Raising a lower bound with T1 and T2 operators, a few at a time: 9 electrons in 6 orbitals of OF at 1.70 Å

OF, with its nuclei 1.70 Å apart along z. We keep 9 electrons in 6 localized ROHF/cc-pVTZ orbitals of the doublet, and freeze the other 8. Filled in the mean field: 1 = s(O), 2 = σ(O–F), 3 = py(F), 4 = px(O). Half filled: 5 = py(O). Empty: 6 = σ*(O–F).

Let a_p and b_p remove an up and a down electron from orbital p, and E_pq = a_p†a_q + b_p†b_q. Then H = Σ h_pq E_pq + ½ Σ (pq|rs) (E_pq E_rs − δ_qr E_ps) is defined by these rounded integrals, with h_pq = h_qp and (pq|rs) = (qp|rs) = (rs|pq). Any others are set to zero. That can drop small repulsion integrals, apart from their mean field, which we add to h. With that and the rounding, this H is only a model of the active space. Energies are in millihartree.
h11 = −5751, h22 = −4960, h33 = −4254, h44 = −5160, h55 = −5214, h66 = −4886, h12 = −254, h16 = −194, h26 = −405, h35 = −96
(11|11) = 824, (11|22) = 488, (11|33) = 289, (11|44) = 787, (11|55) = 796, (11|66) = 605, (22|22) = 668, (22|33) = 622, (22|44) = 485, (22|55) = 491, (22|66) = 624, (33|33) = 895, (33|44) = 296, (33|55) = 305, (33|66) = 541, (44|44) = 822, (44|55) = 750, (44|66) = 586, (55|55) = 846, (55|66) = 595, (66|66) = 655
(12|12) = 51, (14|14) = 159, (15|15) = 160, (16|16) = 94, (23|23) = 32, (24|24) = 17, (25|25) = 17, (26|26) = 246, (35|35) = 11, (36|36) = 22, (45|45) = 41, (46|46) = 28, (56|56) = 29
(11|12) = −12, (11|16) = −32, (11|26) = 218, (11|35) = 42, (22|12) = 40, (22|16) = 64, (22|26) = −77, (22|35) = −14, (33|12) = 15, (33|16) = 55, (33|26) = −241, (33|35) = −64, (44|12) = 15, (44|16) = 8, (44|26) = 201, (44|35) = 38, (55|12) = 15, (55|16) = 8, (55|26) = 202, (55|35) = 45, (66|12) = 24, (66|16) = 40, (66|26) = 19
(12|16) = 67, (12|26) = 12, (12|35) = 3, (13|15) = 13, (13|25) = 2, (13|36) = 2, (13|56) = 2, (14|24) = 13, (14|46) = 15, (15|23) = 9, (15|25) = 12, (15|56) = 15, (16|26) = −13, (16|35) = −2, (23|25) = 3, (23|36) = −24, (23|56) = 7, (24|46) = 21, (25|36) = 3, (25|56) = 21, (26|35) = 44, (34|45) = 3

E₀ is the lowest energy of this finite-basis H for N↑ = 5 up and N↓ = 4 down electrons. Write u_p = a_p†a_p and d_p = b_p†b_p for the occupations. ⟨H⟩ is linear in the moments, the expectation values of normal-ordered products, which make up the reduced density matrices (RDMs). As H is real, we can take the state to be real, so that a product and its adjoint have the same moment. Minimizing ⟨H⟩ over all values of the moments that meet a chosen set of necessary conditions is a semidefinite program, and gives a lower bound (the variational 2-RDM method, or bootstrap).

The N-representability conditions that we impose are:
- Sum rules: ⟨(N↑ − 5)X⟩ = ⟨(N↓ − 4)X⟩ = 0, where X is 1, a_p†a_q or b_p†b_q.
- The square O†O has ⟨O†O⟩ ≥ 0 for every real combination O of the operators in a chosen basis, so that their moment matrix ⟨A†B⟩ is positive semidefinite. It has a block for each way of changing N↑ and N↓: a†a (with b†b and 1), a†b, b†a, aa, ba, bb, a†a†, a†b†, b†b†, a, b, a† and b†. Complete blocks give the P (pair), Q (hole pair) and G (particle–hole) conditions.

For a cubic operator O, the three-body terms cancel in the anticommutator {O†, O} = O†O + OO†, which we take as its square. So ⟨{O†, O}⟩ ≥ 0 is one more condition on the same moments (Erdahl). Cubic operators in the basis get blocks of their own, with entries ⟨{A†, B}⟩. The blocks are a†aa (with b†ba), b†bb (with a†ba), a†bb and b†aa, which if complete give the T2 condition, and aaa, baa, bba and bbb, which give T1. As in the T2′ condition, blocks a†aa and b†bb can also take linear operators L′ and L″, through ⟨(O + L′)†(O + L′) + (O + L″)(O + L″)†⟩ ≥ 0. We still write this as ⟨{O†, O}⟩, counting L′ and L″ among O's terms and marking them, as in a1′ and a1″.

This H is small enough to diagonalize, so we do that first. To make a trial state, we take the main kets of the exact lowest state, and optimize and round their amplitudes. This trial state, which we don't normalize, gives an upper bound. In its kets, pq creates the singlet pair a_p†b_q† + a_q†b_p†, pp creates a_p†b_p†, and a lone p creates a_p†.
ψ = 1000|11 22 33 44 5⟩ − 300|11 33 44 66 5⟩ − 110|11 25 33 44 6⟩ − 90|11 22 44 55 3⟩ + 63|11 26 44 55 3⟩ − 57|12 33 44 66 5⟩ − 42|22 33 44 66 5⟩ − 34|11 44 55 66 3⟩ − 28|11 22 33 66 5⟩ − 23|11 26 33 44 5⟩ + 18|11 22 55 66 3⟩ − 16|11 22 44 66 5⟩ − 16|16 22 44 55 3⟩ + 13|16 22 33 44 5⟩ + 11|22 44 55 66 3⟩ − 8|11 23 44 55 6⟩ − 7|12 44 55 66 3⟩ + 6|15 22 33 44 6⟩ − 6|15 33 44 66 2⟩ − 3|22 36 44 55 1⟩
Its energy is U ≈ −26539.426, and its correlation energy, counted from its first ket, is 89. The orbitals hold 1.99, 1.81, 1.98, 2.00, 1.02 and 0.20 electrons. By the gap we mean U minus the lower bound, and by a gain or loss a rise or fall of the lower bound. We also use E₀ to judge our progress and decide when to stop.

We start with every linear and quadratic operator in the basis. The bound is then −26540.888.

At each step we look for single operators or small groups that would rule out the current minimizer, and shortlist them, mainly by cheap estimates that use ψ. We try each candidate by solving again, and keep the one that raises the bound most per operator. Those that we show or work through are picked afterwards: the winner, and a sample that favours large gains and violations. Choices are made before rounding, and ties or very near ties are broken arbitrarily. Gains, losses and computed bounds follow from the rounded gaps, so a very small gain or loss shows as zero. Moments, matrix entries, weights and other diagnostics are each rounded from unrounded values, so they can disagree in the last digits, or show as zero when small. Numbers are computed in floating point unless they are called proved. Proved bounds are rounded outwards, and the windows between them come from the printed numbers, as do percentages. By the minimizer we mean the optimal moments, taken near their analytic centre if they aren't unique.

The dual solution is a certificate: it writes ⟨H⟩ as the bound plus nonnegative terms, such as weighted squares. A term's slack is its value in ψ, so the slacks add up to the gap and show where the bound, or ψ, falls short. In a tight certificate, an operator's square can therefore have a large weight only if the operator nearly annihilates ψ. A certificate's split into squares isn't unique, so squares that we quote in different places can come from different splits. If a square averages to −v at the minimizer, forcing it up to zero should raise the bound by about kv²/2, where k is its stiffness. A new operator often gains more than that, since it allows other squares too. One extra solve gives the stiffness of every square: 1/k = gᵀ(∇²Φ)⁻¹g, where g is the gradient of that average with respect to the independent moments, and Φ = −μ Σ log det is the interior-point solver's barrier, summed over the blocks and scalar inequalities, at the central path's point with μ = gap/200.

Step 1. The gap is 1.462. We try 13 candidates, and show 6.
Terms with most slack, taking at most one from each block: the square of a2†a6 − 0.91 d3 + 0.84 b2†b6 + 0.77 u1 + … with weight 272 has 0.47; the square of a1†b1† + 0.64 a4†b4† + 0.33 a5†b5† + 0.26 a2†b2† + … with weight 335 has 0.19.
(a) The minimizer has ⟨u6⟩ = 0.120 (0.110 in ψ) and ⟨d6⟩ = 0.100 (0.092 in ψ). For A = b6b2a6, B = b4b2a4 and C = b2b1a2,
⟨{A†, A}⟩ = 1 − ⟨u6⟩ − ⟨d2⟩ − ⟨d6⟩ + ⟨u6d2⟩ + ⟨u6d6⟩ + ⟨d2d6⟩ = 0.0019
⟨{A†, B}⟩ = ⟨a4†b4†b6a6⟩ = −0.051, ⟨{B†, B}⟩ = 1 − ⟨u4⟩ − ⟨d2⟩ − ⟨d4⟩ + ⟨u4d2⟩ + ⟨u4d4⟩ + ⟨d2d4⟩ = 0.89
⟨{A†, C}⟩ = −⟨a2†b1†b6a6⟩ = −0.048, ⟨{B†, C}⟩ = −⟨a2†b1†b4a4⟩ = 0.00, ⟨{C†, C}⟩ = 1 − ⟨u2⟩ − ⟨d1⟩ − ⟨d2⟩ + ⟨u2d1⟩ + ⟨u2d2⟩ + ⟨d1d2⟩ = 0.89
So O = A + 0.06B + 0.05C has ⟨{O†, O}⟩ = −0.0036, against 0.0031 in ψ.
Adding b2b1a2, b4b2a4 and b6b2a6 would give the enlarged matrix the lowest eigenvalue −0.0036, whose eigenvector's square has stiffness 7400, which suggests a gain of 0.048. They gain 0.065, though none of them helps alone.
(b) The minimizer has ⟨u5⟩ = 0.983 (0.989 in ψ) and ⟨u5d6⟩ = 0.097 (0.092 in ψ). For A = a5†b6b2,
⟨{A†, A}⟩ = ⟨u5⟩ − ⟨u5d2⟩ − ⟨u5d6⟩ + ⟨d2d6⟩ = −0.0059
So O = A has ⟨{O†, O}⟩ = −0.0059, against 0.00006 in ψ.
Adding a5†b6b2 would give eigenvalue −0.0059 and stiffness 13000, so we expect 0.23. It gains 0.405.
Gains from other candidates: a2†b2b1, a2†b6b2 and a5†b5b2 → 0.150; a2†b6b2 and a5†b5b2 → 0.084; a2†b6b2, a5†b5b2 and a6†b2b1 → 0.217; a2†b4b3, a6†b4b3 and a6†b5b4 → 0.170.
We keep a5†b6b2, which takes two electrons from σ(O–F) and σ*(O–F) and puts one into py(O).

Step 2. The gap is 1.057. We try 22 candidates, and show 7.
Terms with most slack: the square of a2†a6 − 0.89 d3 + 0.87 b2†b6 + 0.7 u1 + … with weight 280 has 0.41; the square of a1†b1† + 0.7 a4†b4† + 0.29 a5†b5† + 0.12 a6†b2† + … with weight 343 has 0.15.
The minimizer has ⟨d2b1†b6⟩ = 0.0144 (0.0168 in ψ; coefficient 104 in ⟨H⟩, counting every term with this moment). For A = a5†b6b2 and B = a5†b2b1,
⟨{A†, A}⟩ = ⟨u5⟩ − ⟨u5d2⟩ − ⟨u5d6⟩ + ⟨d2d6⟩ = 0
⟨{A†, B}⟩ = ⟨u5b1†b6⟩ − ⟨d2b1†b6⟩ = 0.00080, ⟨{B†, B}⟩ = ⟨u5⟩ − ⟨u5d1⟩ − ⟨u5d2⟩ + ⟨d1d2⟩ = 0.0030
So O = A − 0.2B has ⟨{O†, O}⟩ = −0.00020, against 0.000056 in ψ.
Adding a5†b2b1 would give eigenvalue −0.00020 and stiffness 210000, so we expect 0.004. It gains 0.016.
Other candidates:
add | lowest eigenvector of the enlarged matrix | eigenvalue −v | eigenvector's square in ψ | k | kv²/2 | gain
a4†b5a2, a6†b4a5, b2†b4b3, b2†b5b4, b6†b4b3 | b2†b5b4 − 0.1 a4†b5a2 − 0.1 b2†b4b3 − 0.1 a6†b4a5 + … | −0.0034 | 0.0013 | 13000 | 0.075 | 0.095
a2†b4b3, a4†b6b5, a5†b6b4, a6†b4b3, a6†b5b4 | 0.9 a6†b5b4 − 0.2 a5†b6b4 − 0.2 a2†b4b3 + 0.07 a6†b4b3 + … | −0.0054 | 0.00055 | 5300 | 0.077 | 0.179
a2†b4b3, a4†b6b5, a6†b4b3, a6†b5b4 | a6†b5b4 − 0.2 a2†b4b3 + 0.08 a6†b4b3 + 0.05 a4†b6b5 | −0.0041 | 0.00061 | 6800 | 0.057 | 0.142
a4†b6b2, a5†b5b4, a6†b4b2, a6†b6b4 | 0.8 a5†b5b4 − 0.5 a4†b6b2 − 0.2 a6†b6b4 + 0.1 a6†b4b2 | −0.0028 | 0.0012 | 17000 | 0.067 | 0.094
a6†b5b2 | a5†b6b2 − 0.06 a6†b5b2 | −0.00034 | 0.00035 | 200000 | 0.012 | 0.028
b2b1a1, b2b1a2, b4b2a4, b5b2a5, b6b2a6 | b6b2a6 + 0.2 b5b2a5 + 0.05 b2b1a2 + 0.05 b4b2a4 + … | −0.0023 | 0.0016 | 10000 | 0.026 | 0.046
We keep a2†b4b3, a4†b6b5, a5†b6b4, a6†b4b3 and a6†b5b4.

Step 3. The gap is 0.878. We try 31 candidates, and show 6.
Slack in each block or other part of the certificate, leaving out any that rounds to zero: a†a 0.48, a†b 0.07, a†b† 0.24, b†b† 0.06, a†bb 0.03.
The minimizer has ⟨d6b1†b2⟩ = 0.0174 (0.0180 in ψ; coefficient 74 in ⟨H⟩) and ⟨u5d6⟩ = 0.0928 (0.0924 in ψ). For A = a5†b6b2 and B = a5†b6b1,
⟨{A†, A}⟩ = ⟨u5⟩ − ⟨u5d2⟩ − ⟨u5d6⟩ + ⟨d2d6⟩ = 0
⟨{A†, B}⟩ = −⟨u5b1†b2⟩ + ⟨d6b1†b2⟩ = −0.00046, ⟨{B†, B}⟩ = ⟨u5⟩ − ⟨u5d1⟩ − ⟨u5d6⟩ + ⟨d1d6⟩ = 0.0007
So O = A + 0.5B has ⟨{O†, O}⟩ = −0.00029, against 0.000037 in ψ.
Adding a5†b6b1 would give eigenvalue −0.00023 and stiffness 100000, so we expect 0.003. It gains 0.015.
Other candidates:
add | eigenvector | −v | in ψ | k | kv²/2 | gain
a2†b6b3 | a5†b6b2 + 0.03 a2†b6b3 | −0.000060 | 0.00012 | 510000 | 0.001 | 0.003
a2†b5b4, a4†b3b2 | 0.7 a4†b3b2 + 0.6 a2†b5b4 − 0.3 a6†b5b4 − 0.1 a2†b4b3 + … | −0.0015 | 0.00040 | 25000 | 0.028 | 0.060
a4†b3b2, a4†b6b3 | 0.9 a4†b3b2 + 0.4 a4†b6b3 − 0.1 a2†b4b3 − 0.1 a6†b5b4 + … | −0.0016 | 0.00038 | 33000 | 0.042 | 0.093
a5†b2b1 | 0.9 a5†b6b2 − 0.4 a5†b2b1 | −0.00027 | 0.000047 | 140000 | 0.005 | 0.022
a5†b5b3 | a5†b6b2 + 0.1 a5†b5b3 | −0.00013 | 0.00016 | 220000 | 0.002 | 0.005
We keep a4†b3b2 and a4†b6b3. Since a4†b6b3 puts an electron into the nearly full px(O), and its adjoint puts an electron into the nearly full py(F), both nearly annihilate ψ, and its square averages to only 0.012 there. The new certificate has a4†b6b3 in the square of a4†b3b2 − 0.99 a6†b5b4 + 0.55 a4†b6b3 + 0.18 a5†b6b4 + …, with weight 64, and its cross terms with a4†b6b3 supply 70 of the coefficient 402 of ⟨u4b2†b6⟩ in ⟨H⟩.

Step 4. The gap is 0.785. We try 38 candidates, and show 4.
Terms with most slack: the square of a2†a6 + 0.92 b2†b6 − 0.92 d3 + 0.65 u5 + … with weight 267 has 0.38.
Gains from some candidates: a2†b5b4 → 0.014; a5†b2b1 → 0.018; a6†b5b2 → 0.002; a6†b6b3 → 0.002.
A larger group can help where its members can't. So when progress is slow, we may also add many of a block's operators at once, and repeatedly drop those that the certificate needs least. Of the groups along the way that are small enough for one step (never over 14) and keep over 15% of the gain that the pruning starts with, we take the one that gains most per operator. Blocks that are hardly violated or lack fewer than four operators are left out. A dash means that the operators added gain too little to be worth pruning, or that pruning left no such group. In blocks a†aa, b†bb, a†bb and bba the pruning starts from only 64 of the missing operators.
block | lowest eigenvalue if complete | missing operators | gain from all | group left by pruning | its gain | per operator
a†aa | −0.0028 | 318 | 0.745 | – | – | –
b†bb | −0.0036 | 318 | 0.754 | u2b6, a2†b6a6, a5†b5a6, a6†b2a2, a6†b6a2, b3†b5b2, d3b6, b3†b6b5, b5†b6b3, b1′, b2′, b1″, b2″ | 0.099 | 0.0076
a†bb | −0.0026 | 82 | 0.571 | a1†b3b2, a1†b6b3, a1†b6b5, a2†b3b1, a2†b3b2, a2†b5b2, a2†b6b3, a5†b5b3, a6†b3b1, a6†b3b2, a6†b5b2, a6†b6b3, a6†b6b5 | 0.308 | 0.024
bba | −0.0010 | 90 | 0.038 | – | – | –
We keep a1†b3b2, a1†b6b3, a1†b6b5, a2†b3b1, a2†b3b2, a2†b5b2, a2†b6b3, a5†b5b3, a6†b3b1, a6†b3b2, a6†b5b2, a6†b6b3 and a6†b6b5.

Step 5. The gap is 0.477. We try 28 candidates, and show 7.
Slack by part: a†a 0.256, a†b 0.040, a†b† 0.105, b†b† 0.028, a†bb 0.048.
Terms with most slack: the square of b2†b6 − 0.84 d3 + 0.83 a2†a6 + 0.75 u5 + … with weight 183 has 0.20.
For A = a5†b6b2 and B = a5†b6b1,
⟨{A†, A}⟩ = ⟨u5⟩ − ⟨u5d2⟩ − ⟨u5d6⟩ + ⟨d2d6⟩ = 0.00010
⟨{A†, B}⟩ = −⟨u5b1†b2⟩ + ⟨d6b1†b2⟩ = −0.00040, ⟨{B†, B}⟩ = ⟨u5⟩ − ⟨u5d1⟩ − ⟨u5d6⟩ + ⟨d1d6⟩ = 0.00047
So O = A + 0.6B has ⟨{O†, O}⟩ = −0.00021, against 0.000034 in ψ.
Adding a5†b6b1 would give eigenvalue −0.00024 and stiffness 120000, so we expect 0.003. It gains 0.011.
Other candidates:
add | eigenvector | −v | in ψ | k | kv²/2 | gain
a1†b3b1 | 0.5 a1†b3b1 − 0.4 a2†b5b2 − 0.4 a1†b6b3 − 0.4 a1†b3b2 + … | −0.00017 | 0.000056 | 830000 | 0.012 | 0.018
a2†b5b4 | 0.8 a2†b5b4 − 0.4 a4†b6b3 + 0.3 a6†b5b4 − 0.2 a4†b3b2 + … | −0.00068 | 0.00011 | 17000 | 0.004 | 0.015
a3†b5b3 | 0.8 a3†b5b3 + 0.5 a5†b5b3 − 0.2 a5†b6b2 − 0.1 a1†b3b2 + … | −0.00033 | 0.000080 | 97000 | 0.005 | 0.010
a4†b5b2 | 0.9 a4†b6b3 + 0.3 a4†b3b2 + 0.2 a4†b5b2 + 0.07 a4†b6b5 + … | −0.00070 | 0.000094 | 44000 | 0.011 | 0.020
a4†b5b4 | 0.5 a2†b5b2 − 0.5 a2†b3b2 + 0.4 a6†b6b5 + 0.2 a4†b5b4 + … | −0.000037 | 0.000045 | 430000 | <0.001 | 0.002
a5†b2b1 | 0.9 a5†b6b2 − 0.3 a5†b2b1 + 0.07 a2†b5b2 + 0.07 a2†b6b3 + … | −0.00027 | 0.00013 | 340000 | 0.012 | 0.022
We keep a5†b2b1, which takes two electrons from s(O) and σ(O–F) and puts one into py(O). The new certificate has a5†b2b1 in the square of a5†b6b2 − 0.26 a5†b2b1 − 0.1 a6†b6b5 − 0.08 a6†b5b2 + …, with weight 108, and its cross terms with a5†b2b1 supply 55 of the coefficient 104 of ⟨d2b1†b6⟩ in ⟨H⟩.

Step 6. The gap is 0.455. We try 27 candidates, and show 7.
The minimizer has ⟨u3d5⟩ = 0.036 (0.028 in ψ). For A = a3†b5b3, B = a5†b5b3 and C = a6†b3b2,
⟨{A†, A}⟩ = ⟨u3⟩ − ⟨u3d3⟩ − ⟨u3d5⟩ + ⟨d3d5⟩ = 0.00004
⟨{A†, B}⟩ = ⟨a3†a5⟩ − ⟨d3a3†a5⟩ − ⟨d5a3†a5⟩ = 0.00041, ⟨{B†, B}⟩ = ⟨u5⟩ − ⟨u5d3⟩ − ⟨u5d5⟩ + ⟨d3d5⟩ = 0.0112
⟨{A†, C}⟩ = ⟨a3†b2†b5a6⟩ = −0.0082, ⟨{B†, C}⟩ = ⟨a5†b2†b5a6⟩ = −0.0959, ⟨{C†, C}⟩ = ⟨u6⟩ − ⟨u6d2⟩ − ⟨u6d3⟩ + ⟨d2d3⟩ = 0.88
So O = A + 0.5B + 0.06C has ⟨{O†, O}⟩ = −0.00032, against 0.00010 in ψ.
Adding a3†b5b3 would give eigenvalue −0.00034 and stiffness 100000, so we expect 0.006. It gains 0.013.
Other candidates:
add | eigenvector | −v | in ψ | k | kv²/2 | gain
a1†b3b1 | 0.5 a1†b3b1 − 0.5 a2†b5b2 − 0.4 a1†b6b3 − 0.3 a6†b6b5 + … | −0.00018 | 0.000038 | 630000 | 0.010 | 0.019
a1†b3b1, a1†b5b2 | 0.6 a1†b6b3 − 0.5 a1†b3b1 + 0.3 a2†b3b2 + 0.3 a2†b6b3 + … | −0.00050 | 0.000078 | 160000 | 0.020 | 0.034
a2†b5b4 | 0.8 a2†b5b4 − 0.4 a4†b6b3 + 0.3 a6†b5b4 − 0.2 a4†b3b2 + … | −0.00067 | 0.000093 | 16000 | 0.004 | 0.016
a2†b6b5 | 0.7 a6†b6b5 + 0.4 a6†b6b3 + 0.3 a2†b5b2 − 0.1 a2†b6b5 + … | −0.00034 | 0.000066 | 42000 | 0.002 | 0.012
a3†b6b2 | 0.7 a5†b6b2 − 0.6 a5†b5b3 + 0.2 a6†b6b3 + 0.1 a3†b6b2 + … | −0.00020 | 0.000046 | 330000 | 0.007 | 0.016
a4†b5b2 | 0.9 a4†b6b3 + 0.3 a4†b3b2 + 0.2 a4†b5b2 + 0.07 a4†b6b5 + … | −0.00058 | 0.000087 | 46000 | 0.008 | 0.016
We keep a1†b3b1, which takes two electrons from s(O) and py(F) and puts one into s(O). The new certificate has a1†b3b1 in the square of a1†b3b1 − 0.91 a1†b6b3 − 0.88 a1†b3b2 + 0.86 a5†b5b3 + …, with weight 33, and its cross terms with a1†b3b1 supply −60 of the coefficient −64 of ⟨u1b1†b6⟩ in ⟨H⟩.

Step 7. The gap is 0.436. We try 21 candidates, and show 9.
(a) For A = a5†b6b2, B = a5†b6b1 and C = a5†b2b1,
⟨{A†, A}⟩ = ⟨u5⟩ − ⟨u5d2⟩ − ⟨u5d6⟩ + ⟨d2d6⟩ = 0.00024
⟨{A†, B}⟩ = −⟨u5b1†b2⟩ + ⟨d6b1†b2⟩ = −0.00033, ⟨{B†, B}⟩ = ⟨u5⟩ − ⟨u5d1⟩ − ⟨u5d6⟩ + ⟨d1d6⟩ = 0.00037
⟨{A†, C}⟩ = ⟨u5b1†b6⟩ − ⟨d2b1†b6⟩ = 0.00053, ⟨{B†, C}⟩ = −⟨u5b2†b6⟩ + ⟨d1b2†b6⟩ = 0.00033, ⟨{C†, C}⟩ = ⟨u5⟩ − ⟨u5d1⟩ − ⟨u5d2⟩ + ⟨d1d2⟩ = 0.0020
So O = A + 0.8B − 0.4C has ⟨{O†, O}⟩ = −0.00037, against 0.000028 in ψ.
Adding a5†b6b1 would give eigenvalue −0.00029 and stiffness 89000, so we expect 0.004. It gains 0.009.
(b) The minimizer has ⟨u2d5⟩ = 0.030 (0.022 in ψ). For A = a2†b5b4, B = a4†b3b2, C = a4†b6b3 and D = a6†b4b3,
⟨{A†, A}⟩ = ⟨u2⟩ − ⟨u2d4⟩ − ⟨u2d5⟩ + ⟨d4d5⟩ = 0.00611
⟨{A†, B}⟩ = 0, ⟨{B†, B}⟩ = ⟨u4⟩ − ⟨u4d2⟩ − ⟨u4d3⟩ + ⟨d2d3⟩ = 0.0066
⟨{A†, C}⟩ = 0, ⟨{B†, C}⟩ = ⟨u4b2†b6⟩ − ⟨d3b2†b6⟩ = −0.00804, ⟨{C†, C}⟩ = ⟨u4⟩ − ⟨u4d3⟩ − ⟨u4d6⟩ + ⟨d3d6⟩ = 0.0133
⟨{A†, D}⟩ = ⟨a2†b3†b5a6⟩ = −0.0655, ⟨{B†, D}⟩ = ⟨a4†b4†b2a6⟩ = −0.0015, ⟨{C†, D}⟩ = −⟨a4†b4†b6a6⟩ = 0.0334, ⟨{D†, D}⟩ = ⟨u6⟩ − ⟨u6d3⟩ − ⟨u6d4⟩ + ⟨d3d4⟩ = 0.873
So O = A − 0.8B − 0.7C + 0.1D has ⟨{O†, O}⟩ = −0.0010, against 0.00034 in ψ.
Adding a2†b5b4 would give eigenvalue −0.00091 and stiffness 16000, so we expect 0.007. It gains 0.021.
Gains from other candidates: a1†b5b1 → 0.016; a1†b5b2 → 0.015; a2†b5b1 → 0.007; a2†b6b5 → 0.011; a3†b6b2 → 0.015; a4†b5b2 → 0.020; a4†b4b3 → 0.005.
We keep a2†b5b4, which takes two electrons from px(O) and py(O) and puts one into σ(O–F).

Step 8. The gap is 0.415. We try 24 candidates, and show 9.
(a) The minimizer has ⟨u3d5⟩ = 0.035 (0.028 in ψ). For A = a3†b5b3, B = a5†b5b3 and C = a6†b3b2,
⟨{A†, A}⟩ = ⟨u3⟩ − ⟨u3d3⟩ − ⟨u3d5⟩ + ⟨d3d5⟩ = 0
⟨{A†, B}⟩ = ⟨a3†a5⟩ − ⟨d3a3†a5⟩ − ⟨d5a3†a5⟩ = 0.00041, ⟨{B†, B}⟩ = ⟨u5⟩ − ⟨u5d3⟩ − ⟨u5d5⟩ + ⟨d3d5⟩ = 0.0113
⟨{A†, C}⟩ = ⟨a3†b2†b5a6⟩ = −0.0079, ⟨{B†, C}⟩ = ⟨a5†b2†b5a6⟩ = −0.0966, ⟨{C†, C}⟩ = ⟨u6⟩ − ⟨u6d2⟩ − ⟨u6d3⟩ + ⟨d2d3⟩ = 0.88
So O = A + 0.5B + 0.06C has ⟨{O†, O}⟩ = −0.00034, against 0.00010 in ψ.
Adding a3†b5b3 would give eigenvalue −0.00035 and stiffness 160000, so we expect 0.010. It gains 0.018.
(b) The minimizer has ⟨u5d5⟩ = 0.022 (0.017 in ψ) and ⟨d3d4⟩ = 0.975 (0.982 in ψ). For A = a5†b5b3, B = a4†b4b3, C = a1†b3b1 and D = a6†b3b2,
⟨{A†, A}⟩ = ⟨u5⟩ − ⟨u5d3⟩ − ⟨u5d5⟩ + ⟨d3d5⟩ = 0.011272
⟨{A†, B}⟩ = −⟨a4†b5†b4a5⟩ = 0.000844, ⟨{B†, B}⟩ = ⟨u4⟩ − ⟨u4d3⟩ − ⟨u4d4⟩ + ⟨d3d4⟩ = 0.000898
⟨{A†, C}⟩ = ⟨a1†b5†b1a5⟩ = −0.00050, ⟨{B†, C}⟩ = ⟨a1†b4†b1a4⟩ = −0.00003, ⟨{C†, C}⟩ = ⟨u1⟩ − ⟨u1d1⟩ − ⟨u1d3⟩ + ⟨d1d3⟩ = 0.0028
⟨{A†, D}⟩ = ⟨a5†b2†b5a6⟩ = −0.09658, ⟨{B†, D}⟩ = ⟨a4†b2†b4a6⟩ = −0.00071, ⟨{C†, D}⟩ = −⟨a1†b2†b1a6⟩ = 0.0005, ⟨{D†, D}⟩ = ⟨u6⟩ − ⟨u6d2⟩ − ⟨u6d3⟩ + ⟨d2d3⟩ = 0.8768
So O = A − 0.8B + 0.2C + 0.11D has ⟨{O†, O}⟩ = −0.000073, against 0.00029 in ψ.
Adding a4†b4b3 would give eigenvalue −0.00014 and stiffness 42000, so we expect less than 0.001. It gains 0.002.
Gains from other candidates: a1†b5b1 → 0.016; a1†b5b1 and a1†b5b2 → 0.029; a2†b5b1 → 0.006; a2†b6b5 → 0.007; a3†b4b1 → 0.002; a3†b6b2 → 0.015; a4†b3b1 → 0.004.
We keep a3†b5b3, which takes two electrons from py(F) and py(O) and puts one into py(F).

Step 9. The gap is 0.397. We try 23 candidates, and show 7.
add | eigenvector | −v | in ψ | k | kv²/2 | gain
a1†b5b1 | 0.8 a1†b5b1 + 0.5 a1†b3b2 + 0.2 a2†b5b2 − 0.2 a2†b3b2 + … | −0.00054 | 0.000020 | 120000 | 0.017 | 0.020
a2†b5b1 | 0.6 a2†b5b1 + 0.4 a6†b6b5 + 0.3 a2†b6b3 − 0.3 a1†b6b3 + … | −0.00015 | 0.000033 | 88000 | 0.001 | 0.006
a2†b6b5 | 0.7 a6†b6b5 + 0.4 a5†b6b2 + 0.3 a6†b6b3 − 0.2 a2†b6b5 + … | −0.00018 | 0.000071 | 40000 | 0.001 | 0.005
a3†b6b1 | 0.5 a3†b5b3 + 0.4 a3†b6b1 + 0.4 a5†b5b3 + 0.4 a2†b5b2 + … | −0.000030 | 0.000020 | 420000 | <0.001 | 0.001
a4†b3b1 | 0.7 a4†b3b2 + 0.5 a4†b6b3 − 0.4 a2†b5b4 − 0.2 a4†b3b1 + … | −0.000059 | 0.00010 | 840000 | 0.001 | 0.004
a4†b5b2 | 0.9 a4†b6b3 + 0.3 a4†b3b2 + 0.2 a4†b5b2 + 0.07 a4†b6b5 + … | −0.00035 | 0.000060 | 57000 | 0.003 | 0.007
a5†b3b2, a5†b5b2, a5†b6b3 | 0.8 a5†b3b2 + 0.6 a5†b6b3 + 0.07 a5†b5b2 | −0.00010 | 0.000057 | 81000 | <0.001 | 0.000
We keep a1†b5b1, which takes two electrons from s(O) and py(O) and puts one into s(O). The new certificate has a1†b5b1 in the square of a1†b5b1 − 0.79 a3†b5b3 + 0.61 a1†b3b2 + 0.58 a5†b6b2 + …, with weight 34.

Step 10. The gap is 0.377. We try 22 candidates, and show 8.
add | eigenvector | −v | in ψ | k | kv²/2 | gain
a1†b5b2 | 0.7 a1†b5b1 + 0.5 a1†b6b3 − 0.4 a1†b3b1 + 0.3 a1†b5b2 + … | −0.00054 | 0.000031 | 120000 | 0.017 | 0.011
a1†b5b2, a2†b5b1, a6†b5b1 | 0.7 a1†b5b1 + 0.5 a2†b5b1 − 0.3 a1†b3b1 + 0.3 a1†b6b3 + … | −0.00081 | 0.000021 | 47000 | 0.015 | 0.032
a2†b5b1 | 0.6 a2†b5b1 + 0.4 a6†b6b5 + 0.4 a1†b5b1 + 0.4 a2†b5b2 + … | −0.00027 | 0.000037 | 110000 | 0.004 | 0.013
a2†b6b5 | 0.8 a6†b6b5 − 0.4 a6†b5b2 + 0.2 a5†b6b2 − 0.2 a2†b6b5 + … | −0.00033 | 0.000048 | 12000 | 0.001 | 0.009
a3†b6b1 | 0.4 a1†b3b2 − 0.4 a3†b6b1 − 0.4 a2†b5b2 − 0.4 a6†b6b5 + … | −0.000033 | 0.000051 | 540000 | <0.001 | 0.002
a3†b4b2 | 0.8 a6†b5b4 + 0.6 a3†b4b2 − 0.1 a2†b4b3 − 0.1 a4†b3b2 + … | −0.000089 | 0.000048 | 36000 | <0.001 | 0.001
a4†b5b1 | 0.6 a4†b6b3 + 0.6 a4†b3b2 − 0.4 a2†b5b4 − 0.2 a4†b5b1 + … | −0.000073 | 0.000082 | 1200000 | 0.003 | 0.006
a4†b5b2 | 0.9 a4†b6b3 + 0.4 a4†b3b2 + 0.2 a4†b5b2 + 0.06 a4†b6b5 + … | −0.00026 | 0.000065 | 77000 | 0.003 | 0.007
We keep a2†b5b1, which takes two electrons from s(O) and py(O) and puts one into σ(O–F). To see why a2†b5b1 and a6†b3b1 go together, note that a2†b5b1|11 26 44 55 3⟩ = a6†b3b1|11 22 33 44 5⟩ and a2†b5b1|11 23 44 55 6⟩ = −a6†b3b1|11 22 33 44 5⟩. In ψ, |11 26 44 55 3⟩, |11 23 44 55 6⟩ and |11 22 33 44 5⟩ have amplitudes 63, −8 and 1000, so they cancel in a2†b5b1 − 0.071 a6†b3b1. Its square averages to 0.0026 in ψ, against 0.0071 for a2†b5b1 alone. The new certificate has a2†b5b1 in the square of a2†b5b2 + 0.99 a6†b6b5 − 0.97 a5†b6b2 + 0.89 a2†b5b1 + …, with weight 16.

Step 11. The gap is 0.364. We try 22 candidates, and show 9.
The minimizer has ⟨u1d5⟩ = 0.033 (0.027 in ψ). For A = a1†b5b1, B = a1†b5b2, C = a2†b5b1 and D = a1†b3b2,
⟨{A†, A}⟩ = ⟨u1⟩ − ⟨u1d1⟩ − ⟨u1d5⟩ + ⟨d1d5⟩ = 0.00307
⟨{A†, B}⟩ = −⟨u1b1†b2⟩ + ⟨d5b1†b2⟩ = −0.01517, ⟨{B†, B}⟩ = ⟨u1⟩ − ⟨u1d2⟩ − ⟨u1d5⟩ + ⟨d2d5⟩ = 0.0792
⟨{A†, C}⟩ = ⟨a1†a2⟩ − ⟨d1a1†a2⟩ − ⟨d5a1†a2⟩ = 0.00076, ⟨{B†, C}⟩ = −⟨a1†b1†b2a2⟩ = −0.0109, ⟨{C†, C}⟩ = ⟨u2⟩ − ⟨u2d1⟩ − ⟨u2d5⟩ + ⟨d1d5⟩ = 0.0075
⟨{A†, D}⟩ = ⟨b1†b5†b3b2⟩ = −0.00107, ⟨{B†, D}⟩ = −⟨u1b3†b5⟩ + ⟨d2b3†b5⟩ = 0.0078, ⟨{C†, D}⟩ = 0, ⟨{D†, D}⟩ = ⟨u1⟩ − ⟨u1d2⟩ − ⟨u1d3⟩ + ⟨d2d3⟩ = 0.007
So O = A + 0.23B + 0.2C − 0.1D has ⟨{O†, O}⟩ = −0.00019, against 0.000021 in ψ.
Adding a1†b5b2 would give eigenvalue −0.00041 and stiffness 99000, so we expect 0.008. It gains 0.012.
Gains from other candidates: a2†b6b5 → 0.007; a2†b6b5 and a4†b5b4 → 0.022; a2†b6b5, a4†b5b4 and a6†b5b1 → 0.027; a3†b6b1 → 0.001; a3†b4b2 → 0.000; a3†b6b2 → 0.007; a4†b5b1 → 0.008; a6†b5b1 → 0.004.
We keep a1†b5b2, which takes two electrons from σ(O–F) and py(O) and puts one into s(O).

Step 12. The gap is 0.352. We try 20 candidates, and show 8.
Slack by part: a†a 0.192, a†b 0.032, a†b† 0.086, b†b† 0.002, a†bb 0.040.
Terms with most slack: the square of b2†b6 − 0.79 d3 + 0.73 a2†a6 + 0.69 u5 + … with weight 195 has 0.18.
add | eigenvector | −v | in ψ | k | kv²/2 | gain
a2†b6b5 | 0.8 a6†b6b5 − 0.3 a6†b5b2 + 0.3 a2†b5b2 − 0.2 a2†b6b5 + … | −0.00034 | 0.000030 | 24000 | 0.001 | 0.013
a2†b6b5, a4†b5b4, a6†b5b1 | 0.7 a6†b6b5 + 0.3 a6†b5b1 − 0.3 a6†b5b2 + 0.3 a4†b5b4 + … | −0.00061 | 0.000016 | 10000 | 0.002 | 0.034
a3†b4b2 | 0.8 a6†b5b4 + 0.5 a3†b4b2 − 0.2 a2†b4b3 + 0.06 a6†b4b3 + … | −0.000050 | 0.000050 | 48000 | <0.001 | 0.001
a3†b6b2 | 0.7 a5†b6b2 − 0.4 a5†b5b3 + 0.4 a1†b3b2 + 0.1 a3†b6b2 + … | −0.00011 | 0.000034 | 400000 | 0.002 | 0.007
a4†b5b1 | 0.6 a4†b6b3 + 0.6 a4†b3b2 − 0.4 a2†b5b4 − 0.2 a4†b5b1 + … | −0.000088 | 0.000080 | 1100000 | 0.004 | 0.008
a5†b6b1 | 0.7 a5†b6b2 + 0.6 a5†b6b1 − 0.3 a5†b2b1 + 0.2 a5†b5b3 + … | −0.00026 | 0.000037 | 96000 | 0.003 | 0.008
a5†b3b2, a5†b5b2, a5†b6b3 | 0.8 a5†b3b2 + 0.6 a5†b6b3 + 0.06 a5†b5b2 | −0.000050 | 0.000050 | 92000 | <0.001 | 0.000
a6†b5b1 | 0.8 a1†b5b1 + 0.4 a6†b5b1 + 0.2 a1†b5b2 + 0.2 a2†b5b1 + … | −0.00035 | 0.000004 | 9100 | 0.001 | 0.007
We keep a2†b6b5, which takes two electrons from py(O) and σ*(O–F) and puts one into σ(O–F). Note that (a6†b6b5)†|11 25 33 44 6⟩ = −(a2†b6b5)†|11 22 33 44 5⟩ and (a6†b6b5)†|11 26 33 44 5⟩ = (a2†b6b5)†|11 22 33 44 5⟩. In ψ, |11 25 33 44 6⟩, |11 26 33 44 5⟩ and |11 22 33 44 5⟩ have amplitudes −110, −23 and 1000, so they cancel in the adjoint of a6†b6b5 − 0.087 a2†b6b5. Its square averages to 0.0033 in ψ, against 0.010 for a6†b6b5 alone.

Step 13. The gap is 0.339. We try 18 candidates, and show 10.
add | eigenvector | −v | in ψ | k | kv²/2 | gain
a3†b2b1 | 0.5 a5†b6b2 − 0.4 a1†b3b2 − 0.3 a3†b5b3 − 0.3 a3†b2b1 + … | −0.000015 | 0.000027 | 1100000 | <0.001 | 0.001
a3†b6b1 | 0.7 a3†b5b3 + 0.5 a3†b6b1 − 0.3 a1†b5b1 + 0.3 a5†b5b3 + … | −0.00010 | 0.000006 | 210000 | 0.001 | 0.003
a3†b4b2 | 0.9 a6†b5b4 + 0.5 a3†b4b2 − 0.2 a2†b4b3 + 0.06 a6†b4b3 + … | −0.000065 | 0.000051 | 51000 | <0.001 | 0.001
a3†b6b2 | 0.7 a5†b6b2 + 0.4 a1†b3b2 − 0.4 a5†b5b3 + 0.1 a3†b6b2 + … | −0.00010 | 0.000031 | 770000 | 0.004 | 0.009
a4†b5b1 | 0.7 a4†b6b3 + 0.6 a4†b3b2 − 0.4 a2†b5b4 − 0.2 a4†b5b1 + … | −0.00010 | 0.000085 | 1100000 | 0.006 | 0.009
a4†b4b3 | 0.6 a5†b6b2 − 0.5 a4†b4b3 + 0.5 a5†b5b3 + 0.2 a1†b6b3 + … | −0.000084 | 0.000026 | 130000 | <0.001 | 0.003
a4†b5b4 | 0.7 a6†b6b5 + 0.4 a4†b5b4 − 0.3 a6†b5b2 + 0.2 a2†b5b1 + … | −0.00029 | 0.000014 | 63000 | 0.003 | 0.015
a5†b6b1 | 0.7 a5†b6b2 + 0.6 a5†b6b1 − 0.3 a5†b2b1 + 0.2 a5†b5b3 + … | −0.00030 | 0.000035 | 100000 | 0.005 | 0.012
a5†b5b2, a5†b6b3, a5†b6b5 | a5†b6b3 + 0.3 a5†b5b2 + 0.1 a5†b6b5 | −0.00013 | 0.000044 | 35000 | <0.001 | 0.001
a6†b5b1 | 0.6 a1†b5b1 + 0.5 a2†b5b1 + 0.4 a6†b5b1 + 0.4 a6†b6b5 + … | −0.00031 | 0.000007 | 13000 | 0.001 | 0.008
We keep a4†b5b4, which takes two electrons from px(O) and py(O) and puts one into px(O).

Step 14. The gap is 0.324. We try 18 candidates, and show 4.
Gains from some candidates: a3†b6b1 → 0.004; a5†b6b1 → 0.010; a3†b6b2 → 0.010; a6†b5b1 → 0.006.
We again add many operators at once and prune them. In blocks a†aa, b†bb and bba the pruning starts from only 64 of the missing operators.
block | lowest eigenvalue if complete | missing operators | gain from all | group left by pruning | its gain | per operator
a†aa | −0.0010 | 318 | 0.291 | – | – | –
b†bb | −0.0013 | 318 | 0.293 | – | – | –
a†bb | −0.00050 | 60 | 0.110 | a1†b4b1, a1†b4b2, a2†b4b1, a4†b5b2, a5†b6b1, a6†b4b1 | 0.030 | 0.0050
bba | −0.00047 | 90 | 0.018 | – | – | –
We keep a5†b6b1, which takes two electrons from s(O) and σ*(O–F) and puts one into py(O).

Step 15. The gap is 0.314. We try 20 candidates, and show 10.
add | eigenvector | −v | in ψ | k | kv²/2 | gain
a3†b2b1 | 0.5 a5†b6b2 − 0.3 a1†b3b2 + 0.3 a5†b5b3 − 0.2 a3†b2b1 + … | −0.000011 | 0.000023 | 840000 | <0.001 | 0.001
a3†b4b1 | 0.7 a4†b3b2 + 0.5 a4†b6b3 − 0.5 a2†b5b4 + 0.1 a3†b4b1 + … | −0.000010 | 0.000083 | 3000000 | <0.001 | 0.001
a3†b6b1 | 0.5 a1†b5b1 + 0.4 a1†b3b2 − 0.4 a3†b5b3 − 0.4 a3†b6b1 + … | −0.000028 | 0.000014 | 510000 | <0.001 | 0.002
a3†b6b1, a6†b5b1 | 0.5 a3†b6b1 + 0.5 a6†b6b5 + 0.4 a6†b5b1 + 0.3 a1†b5b1 + … | −0.00024 | 0.000007 | 9900 | <0.001 | 0.006
a3†b6b2 | 0.6 a5†b5b3 − 0.5 a5†b6b2 − 0.4 a1†b3b2 − 0.1 a3†b6b2 + … | −0.00014 | 0.000024 | 270000 | 0.003 | 0.009
a3†b6b2, a4†b4b3 | 0.7 a5†b5b3 − 0.5 a4†b4b3 + 0.2 a4†b5b4 − 0.2 a1†b3b2 + … | −0.00036 | 0.000009 | 71000 | 0.005 | 0.017
a4†b3b1 | 0.7 a4†b3b2 + 0.6 a4†b6b3 − 0.4 a2†b5b4 − 0.1 a4†b3b1 + … | −0.000032 | 0.000093 | 1700000 | 0.001 | 0.004
a4†b5b1 | 0.6 a4†b6b3 + 0.6 a4†b3b2 − 0.4 a2†b5b4 − 0.2 a4†b5b1 + … | −0.000069 | 0.000066 | 1500000 | 0.004 | 0.007
a4†b4b3 | 0.7 a5†b5b3 − 0.6 a4†b4b3 + 0.2 a4†b5b4 + 0.2 a5†b6b2 + … | −0.00021 | 0.000075 | 69000 | 0.002 | 0.006
a6†b5b1 | 0.5 a1†b5b1 + 0.5 a6†b6b5 + 0.4 a2†b5b1 + 0.3 a6†b5b1 + … | −0.00015 | 0.000004 | 30000 | <0.001 | 0.003
We keep a3†b6b2, which takes two electrons from σ(O–F) and σ*(O–F) and puts one into py(F).

In tables, O combines the new operators, and perhaps some already in the basis, so that its square has a negative average at the minimizer.

Steps 16 and 17, showing only what we keep:
step | gap | add | O | ⟨{O†, O}⟩ | in ψ | gain
16 | 0.305 | a4†b4b3 | a4†b4b3 − a5†b5b3 + 0.2 a3†b6b2 − 0.11 a6†b3b2 | −0.00029 | 0.00010 | 0.008
17 | 0.297 | a4†b5b1 | a4†b6b3 − 0.9 a2†b5b4 + 0.8 a4†b3b2 − 0.3 a4†b5b1 − 0.1 a6†b4b3 + 0.04 a4†b6b5 | −0.00014 | 0.00011 | 0.007

At steps 2 and 10 we also tried adding many operators at once and pruning them, but got no better small group. With 34 operators added, the bound is −26539.716 and the gap is 0.290. We stop here to keep the program small.

To judge what completing one block would gain, we can add up kv²/2 over the negative eigenvectors that it would have at the last minimizer:
block | lowest eigenvalue | Σ kv²/2 | gain
a†aa | −0.0010 | 0.23 | 0.258
b†bb | −0.0013 | 0.34 | 0.259
a†bb | −0.00056 | 0.040 | 0.076
b†aa | 0 | 0 | 0.000
aaa | 0.0040 | 0 | 0.000
baa | 0.0004 | 0 | 0.000
bba | −0.00051 | 0.015 | 0.020
bbb | 0.0002 | 0 | 0.000
Completing every cubic block would leave a gap of 0.031.

To see which of the first 16 choices still matter, we take each out of the final basis in turn:
operators | gain when added | loss if removed now
a5†b6b2 | 0.405 | 0.100
a2†b4b3, a4†b6b5, a5†b6b4, a6†b4b3, a6†b5b4 | 0.179 | 0.279
a4†b3b2, a4†b6b3 | 0.093 | 0.073
a1†b3b2, a1†b6b3, a1†b6b5, a2†b3b1, a2†b3b2, a2†b5b2, a2†b6b3, a5†b5b3, a6†b3b1, a6†b3b2, a6†b5b2, a6†b6b3, a6†b6b5 | 0.308 | 0.420
a5†b2b1 | 0.022 | 0.024
a1†b3b1 | 0.019 | 0.009
a2†b5b4 | 0.021 | 0.027
a3†b5b3 | 0.018 | 0.013
a1†b5b1 | 0.020 | 0.033
a2†b5b1 | 0.013 | 0.017
a1†b5b2 | 0.012 | 0.022
a2†b6b5 | 0.013 | 0.024
a4†b5b4 | 0.015 | 0.016
a5†b6b1 | 0.010 | 0.013
a3†b6b2 | 0.009 | 0.011
a4†b4b3 | 0.008 | 0.008

The sum-of-squares certificate for the conditions that we chose, rounded to rational numbers and verified in exact arithmetic, proves E₀ ≥ −26539.717. These are some of its main squares:
weight | operator | slack
404 | a2†b2† − 0.42 a2†b6† − 0.39 a6†b2† + 0.28 a6†b6† + … | 0.008
182 | b2†b6 − 0.86 d3 + 0.71 a2†a6 + 0.7 u5 + … | 0.153
198 | a1†b3b2 + 0.34 a1†b6b3 + 0.32 a1†b5b1 − 0.31 a5†b5b3 + … | 0.002
76 | a2†b3b2 + 0.81 a2†b6b3 − 0.48 a6†b6b5 + 0.34 a6†b3b2 + … | 0.001
76 | a6†b5b4 − 0.2 a2†b4b3 − 0.11 a4†b3b2 − 0.09 a4†b6b3 + … | 0.004
61 | a1†b5b1 − 0.82 a2†b5b2 − 0.78 a6†b6b5 + 0.73 a5†b5b3 + … | 0.002
Since a4†b3b2 puts an electron into the nearly full px(O), and its adjoint puts an electron into the nearly full py(F), both nearly annihilate ψ, and its square averages to only 0.0052 there.

With the trial state, we have proved −26539.717 ≤ E₀ ≤ −26539.426, a window of 0.291, or 0.33% of ψ's correlation energy. Our earlier diagonalization gave E₀ ≈ −26539.457, so the lower bound is off by 0.260 and the upper by 0.031.